The spin of five strongly repelling electrons on a six-site cluster with 11 bonds

The six sites have one orbital each, and the 11 bonds are 1–2–3–4–5–6, 1–3, 1–4, 1–6, 2–4, 2–6 and 3–6. The Hamiltonian is H = −t Σ hᵢⱼ + U Σ nᵢ↑nᵢ↓, where hᵢⱼ = Σσ (c†ᵢσ cⱼσ + h.c.) hops along a bond. Here t = 1, so energies are in units of t.

This finite Hubbard model holds five electrons, and E(S) is its lowest energy with total spin S. Which spin does the ground state have at large U, and from which U on can that be proved?

Each U that suffices for the proof is rounded up, as are bounds marked ≤. Ratios come from the printed numbers.

The one-electron levels are −3.82009, −0.45936, 0, 1 (twice) and 2.27945. The fully polarized state fills the lowest five, for an energy of −2.2795 at any U. There is one hole, and the product of the matrix elements −t is negative around the loop through sites 1, 2 and 3, so Nagaoka's sign condition fails. Let T be the hopping, P project on states with no doubly occupied site, and Q = 1 − P. At U = ∞ only PTP is left.

S | multiplets in P | in Q | lowest of T | lowest of PTP
1/2 | 30 | 180 | −8.5589 | −2.6458
3/2 | 24 | 60 | −7.0995 | −2.7129
5/2 | 6 | 0 | −2.2795 | −2.2795

The quartet wins at U = ∞, and since that state feels no repulsion, its energy E* ≈ −2.7129 is an upper bound at every U. For another spin, let γ be the height of PTP above E*, and κ the depth of T below E*, so that Q(H − E*)Q ≥ U − κ. With B = QTP, the Schur complement shows that this spin lies above E* once U > κ + ‖B(PTP − E*)⁻¹B†‖, and more crudely once U > κ + ‖B‖²/γ. For S = 1/2 the crude value is about 5.8460 + 21.22/0.0671. Keeping all of QHQ gives the exact U at which the spin passes E*. Each value is rounded up and verified (0.03 s in all), and covers every larger U. S = 5/2 has no states in Q, and stays above E*.

S | κ | γ | ‖B‖² | U that suffices: crude | with the resolvent | with all of QHQ
1/2 | 5.8460 | 0.0671 | 21.22 | 323 | 256 | 249

So the ground state is a quartet for every U ≥ 249. The crude test asks for 1.30 times that, and the resolvent for 1.03 times. The quartet's own energy is lower at finite U, and an upper bound found at one U holds for all smaller U. Using it in place of E* extends the proof a step at a time.

from U | E(3/2) ≤ | first other spin to reach it | proved down to U
249 | −2.7676 | 1/2 | 137
137 | −2.8122 | 1/2 | 99.5
99.5 | −2.8494 | 1/2 | 81.2
81.2 | −2.8800 | 1/2 | 70.5
70.5 | −2.9052 | 1/2 | 63.5
63.5 | −2.9262 | 1/2 | 58.7
58.7 | −2.9434 | 1/2 | 55.2
55.2 | −2.9579 | 1/2 | 52.6

Together these prove S = 3/2 for all U ≥ 52.6, where we stop. Uncertified values of E(S) − E*, for the spins that depend on U, are:

U | S = 1/2 | S = 3/2
10 | −1.371 | −1.249
20 | −0.722 | −0.660
50 | −0.261 | −0.270
100 | −0.098 | −0.136
200 | −0.016 | −0.068
500 | 0.034 | −0.027
1000 | 0.050 | −0.014

Other electron numbers N < 6 go the same way.

N | E* | other S | κ | γ | ‖B‖² | U with the resolvent | with all of QHQ
2 | −6.0000 (S = 0) | 1 | −1.7206 | 1.7206 | 0.00 | 0 | 0
3 | −5.8661 (S = 1/2) | 3/2 | −1.5867 | 1.5867 | 0.00 | 0 | 0
4 | −4.8284 (S = 1) | 0 | 3.7305 | 0.3789 | 20.74 | 56.4 | 49.1
4 | the same | 2 | −1.5490 | 1.5490 | 0.00 | 0 | 0